At which order in the interaction does each density-matrix bound fail? H₂CCHBHNH₂, (6e, 6o)

The model geometry is planar Cs, with these bond lengths in Å: C1–C2 1.33; B–C2 1.56; B–N 1.38; C1–H1 1.08; C1–H2 1.08; C2–H3 1.09; B–H4 1.17; N–H5 1.01; N–H6 1.01. Angles: B–C2–C1 125°, N–B–C2 119°, H3–C2–C1 117°, H1–C1–C2 123°, H2–C1–C2 121°, H4–B–C2 122°, H5–N–B 123°, H6–N–B 124°. Dihedrals: N–B–C2–C1 180°, B–C2–C1–H1 180°, H5–N–B–C2 0°. H is the Coulomb Hamiltonian of 6 electrons in the 6 active orbitals of a ¹A′ CASSCF/cc-pVDZ solution, with 12 inner orbitals (12 a′) kept full. The orbitals listed are the canonical Hartree–Fock orbitals of this H. This finite model is defined by its integrals in double precision, and its lower bounds say nothing about the continuum.

Orbitals (Cs labels; main atomic weights):
1 (a′): σ(C1–H1); H1 1s 44%, C1 2p 40%
2 (a″): π(B–N); N 2p 69%, B 2p 20%
3 (a″): π(C1–C2); C1 2p 44%, C2 2p 42%
4 (a″): π*(C1–C2); C1 2p 50%, C2 2p 38%
5 (a″): π*(B–C2, B–N); B 2p 48%, N 2p 12%, non-valence 28%
6 (a′): σ*(C1–H1); H1 1s 53%, C1 2p 25%

The determinant Φ with occupations |222000⟩ lies at −158.3991 hartree. E is H's lowest singlet eigenvalue, in millihartree (mEh) from there, and −E will be called the correlation energy. Now let F be Φ's Fock operator and H(λ) = F + λ(H − F), with integrals again in double precision. E(λ) is its lowest singlet eigenvalue minus ⟨Φ|H(λ)|Φ⟩. How do the lower bounds on E(λ)/λ² depend on λ?

Energy bounds are rounded outwards (lower ones down, upper ones up). The gaps and percentages that follow come from the printed numbers, and are rounded up where marked ≤.

⟨H⟩ is linear in the one- and two-electron density matrices (the moments), so its minimum under conditions that every state obeys is a lower bound, here certified in interval arithmetic. The minimizing moments are called the optimum. With annihilators a, occupations n = a†a and their total N, ⟨B†B⟩ ≥ 0 for any linear combination B of monomials aa (D), a†a† (Q) or a†a (G). For aaa (T1) or a†aa (T2), the three-electron terms cancel in ⟨B†B + BB†⟩ ≥ 0. The moments are spin-invariant, and obey the sum rules ⟨X(N − 6)⟩ = ⟨XS_z⟩ = 0 for X = 1 or a†a.

The orbital energies are −653, −442, −359, 226, 580, 728 mEh. As λ → 0, E/λ² tends to the MP2 energy. In it, moving electrons i,j → a,b gives −c(x² + y² − xy)/Δ, with the repulsion integrals x = (i,a|j,b) and y = (i,b|j,a), the rise Δ in orbital energies, and c = 1, 2 or 4 orderings of the indices. The largest terms are:
3,3 → 4,4: (3,4|3,4) = 112, so −112²/1170 = −10.7
1,1 → 6,6: (1,6|1,6) = 166, so −166²/2762 = −10.0
2,2 → 5,5: (2,5|2,5) = 102, so −102²/2044 = −5.1
1,3 → 4,6: (1,4|3,6) = 13 and (1,6|3,4) = 40, so −4×(13² + 40² − 13×40)/1966 = −2.5
2,3 → 4,5: (2,4|3,5) = −28 and (2,5|3,4) = −23, so −4×(28² + 23² − 28×23)/1607 = −1.7
2,3 → 4,4: (2,4|3,4) = −31, so −2×31²/1253 = −1.5
2,2 → 4,5: (2,4|2,5) = −34, so −2×34²/1690 = −1.4
From unrounded integrals, all terms add up to −36.96 (uncertified).

Bounds on E/λ², from above by the numerically exact full-CI state Ψ, with each gap as a share of that correlation energy. Pauli caps each spin orbital at one electron, and – was not solved.
λ | weight of Φ | upper | D+Pauli | DQ | DG | DQG | DQG+T1 | DQG+T1+T2
1/32 | 0.99998 | −37.4030 | −33754 (90144%) | −93.6 (150%) | −38.986 (4.2%) | −38.347 (2.5%) | −37.4331 (0.080%) | –
1/16 | 0.99991 | −37.8580 | −17160 (45227%) | −92.8 (145%) | −39.467 (4.3%) | −38.821 (2.5%) | −37.8882 (0.080%) | –
1/8 | 0.9996 | −38.8033 | −8880 (22785%) | −91.6 (136%) | −40.467 (4.3%) | −39.807 (2.6%) | −38.8343 (0.080%) | −38.8035 (≤ 0.00052%)
1/4 | 0.9983 | −40.8493 | −4761 (11555%) | −91.3 (124%) | −42.640 (4.4%) | −41.945 (2.7%) | −40.8847 (0.087%) | −40.8496 (0.00073%)
1/2 | 0.9913 | −45.6978 | −2717 (5846%) | −92.9 (103%) | −47.82 (4.6%) | −47.026 (2.9%) | −45.7602 (0.14%) | −45.6994 (0.0035%)
1 | 0.938 | −60.1210 | −1700 (2728%) | −108.5 (80%) | −63.32 (5.3%) | −62.19 (3.4%) | −60.3208 (0.33%) | −60.1375 (0.027%)
2 | 0.268 | −130.6984 | −1153 (782%) | −765 (485%) | −139.89 (7.0%) | −134.72 (3.1%) | −131.154 (0.35%) | −130.7863 (0.067%)
−1/2 | 0.9962 | −31.0956 | −2798 (8898%) | −114.2 (267%) | −32.354 (4.0%) | −31.826 (2.3%) | −31.1459 (0.16%) | −31.0959 (0.00096%)
−1 | 0.989 | −26.8751 | −1691 (6192%) | −147.9 (450%) | −28.020 (4.3%) | −27.555 (2.5%) | −27.0048 (0.48%) | −26.8762 (0.0041%)
seconds at λ = 1 | – | – | 0.04 | 0.08 | 0.1 | 0.1 | 0.3 | 1

If a gap in E goes as λᵖ, then doubling λ multiplies the gap in E/λ² by 2ᵖ⁻².
conditions | λ | p
D+Pauli | 1/32 to 1/16 | 2 + log₂(17122.142/33716.597) = 1.0
DQ | 1/32 to 1/16 | 2 + log₂(54.942/56.197) = 2.0
DG | 1/32 to 1/16 | 2 + log₂(1.609/1.583) = 2.0
DQG | 1/32 to 1/16 | 2 + log₂(0.963/0.944) = 2.0
DQG+T1 | 1/32 to 1/16 | 2 + log₂(0.0302/0.0301) = 2.0
DQG+T1+T2 | 1/2 to 1 | 2 + log₂(0.0165/0.0016) = 5.4
To judge by these couplings: D+Pauli fails already at first order; DQ, DG, DQG and DQG+T1 get the second-order (MP2) term wrong; DQG+T1+T2 has an error that falls much faster than λ².

An eigenvalue is the least value of a condition's mean square over B with coefficients of norm 1. These are uncertified, like the moments below (– if above −10⁻⁵).
λ | 1/8 | 1/4 | 1/2 | 1 | 2 | −1/2 | −1
G at the DQ optimum | −0.0026 | −0.0085 | −0.034 | −0.18 | −2.0 | −0.068 | −0.36
T1 at the DQG optimum | −0.00001 | −0.00006 | −0.00032 | −0.0027 | −0.057 | −0.00016 | −0.00075
T2 at the DQG optimum | −0.00002 | −0.00010 | −0.00055 | −0.0046 | −0.075 | −0.00028 | −0.0013

At λ = 1/4, the DQ optimum violates G, for example on orbital 1 [σ(C1–H1)]. For B = a†₁↑a₁↓, B†B = (1−n₁↑)n₁↓ = n₁↓ − n₁↑n₁↓ has the rounded mean 0.0000 in Ψ, but −0.0008 in that optimum.

At λ = 1/4, the DQG optimum violates T1, for example on orbitals 1 [σ(C1–H1)], 3 [π(C1–C2)], 4 [π*(C1–C2)] and 6 [σ*(C1–H1)]. Take B₁ = a₆↓a₆↑a₃↑ and B₂ = a₆↑a₄↓a₁↑ (braces are anticommutators).
rounded mean of | Ψ | DQG
{B₁†, B₁} = n₃↑n₆↑n₆↓ + (1−n₃↑)(1−n₆↑)(1−n₆↓) = 1 − n₃↑ − n₆↑ − n₆↓ + n₃↑n₆↑ + n₃↑n₆↓ + n₆↑n₆↓ | 0.001187 | 0.001171
{B₂†, B₂} = n₁↑n₄↓n₆↑ + (1−n₁↑)(1−n₄↓)(1−n₆↑) | 0.000009 | −0.000005
{B₁†, B₂} = −[n₆↑ + (1−n₆↑)]a†₃↑a†₆↓a₄↓a₁↑ = −a†₃↑a†₆↓a₄↓a₁↑ | 0.000094 | 0.000153
The last column's −0.000005 for B₂ is already impossible, and the cross term makes it worse. For B = B₁ − 5B₂, ⟨B†B + BB†⟩ = 0.001171 − 25×0.000005 − 10×0.000153 = −0.000484, against 0.000472 in Ψ.

At λ = 1/4, the DQG optimum violates T2, for example on orbitals 1 [σ(C1–H1)], 3 [π(C1–C2)], 4 [π*(C1–C2)] and 6 [σ*(C1–H1)]. Take B₁ = a†₁↓a₄↓a₁↑ and B₂ = a†₃↑a₆↑a₁↑.
rounded mean of | Ψ | DQG
{B₁†, B₁} = n₁↑(1−n₁↓)n₄↓ + (1−n₁↑)n₁↓(1−n₄↓) = n₁↓ − n₁↑n₁↓ + n₁↑n₄↓ − n₁↓n₄↓ | 0.000034 | 0.000011
{B₂†, B₂} = n₁↑(1−n₃↑)n₆↑ + (1−n₁↑)n₃↑(1−n₆↑) | 0.000023 | 0.000003
{B₁†, B₂} = −[n₁↑ + (1−n₁↑)]a†₃↑a†₄↓a₆↑a₁↓ = −a†₃↑a†₄↓a₆↑a₁↓ | −0.000016 | −0.000034
In the last column the cross term's size exceeds the Cauchy–Schwarz limit √(0.000011×0.000003) = 0.000006. For B = B₁ + B₂, ⟨B†B + BB†⟩ = 0.000011 + 0.000003 − 2×0.000034 = −0.000054, against 0.000025 in Ψ.

At λ = 2, the DQ optimum violates G, for example on orbitals 1 [σ(C1–H1)], 4 [π*(C1–C2)], 5 [π*(B–C2, B–N)] and 6 [σ*(C1–H1)]. Take B₁ = a†₁↑a₄↑ and B₂ = a†₆↓a₅↓.
rounded mean of | Ψ | DQ
B₁†B₁ = (1−n₁↑)n₄↑ = n₄↑ − n₁↑n₄↑ | 0.084 | 0.125
B₂†B₂ = n₅↓(1−n₆↓) = n₅↓ − n₅↓n₆↓ | 0.156 | −0.144
B₁†B₂ = a†₄↑a₁↑a†₆↓a₅↓ = a†₄↑a†₆↓a₅↓a₁↑ | −0.011 | −0.550
The last column's −0.144 for B₂ is already impossible, and the cross term makes it worse. For B = B₁ + B₂, ⟨B†B⟩ = 0.125 − 0.144 − 2×0.550 = −1.119, against 0.218 in Ψ.

At λ = −1, the DG optimum violates Q, for example on orbitals 1 [σ(C1–H1)], 2 [π(B–N)] and 6 [σ*(C1–H1)]. Take B₁ = a†₆↑a†₆↓, B₂ = a†₂↑a†₂↓ and B₃ = a†₁↑a†₁↓.
rounded mean of | Ψ | DG
B₁†B₁ = (1−n₆↑)(1−n₆↓) = 1 − n₆↑ − n₆↓ + n₆↑n₆↓ | 0.9969 | 0.9968
B₂†B₂ = (1−n₂↑)(1−n₂↓) = 1 − n₂↑ − n₂↓ + n₂↑n₂↓ | 0.0021 | 0.0029
B₃†B₃ = (1−n₁↑)(1−n₁↓) = 1 − n₁↑ − n₁↓ + n₁↑n₁↓ | 0.0022 | 0.0022
B₁†B₂ = a₆↓a₆↑a†₂↑a†₂↓ = a†₂↑a†₂↓a₆↓a₆↑ | 0.0005 | −0.0005
B₁†B₃ = a₆↓a₆↑a†₁↑a†₁↓ = a†₁↑a†₁↓a₆↓a₆↑ | 0.0450 | 0.0469
B₂†B₃ = a₂↓a₂↑a†₁↑a†₁↓ = a†₁↑a†₁↓a₂↓a₂↑ | 0.0002 | 0.0024
For B = B₁ + 8B₂ − 14B₃, the last column gives ⟨B†B⟩ = 0.9968 + 64×0.0029 + 196×0.0022 − 16×0.0005 − 28×0.0469 − 224×0.0024 = −0.2452, against 0.2657 in Ψ.

The DQ gap is 15 times the DG gap with repulsion (λ = 1), and 106 times it with attraction (λ = −1).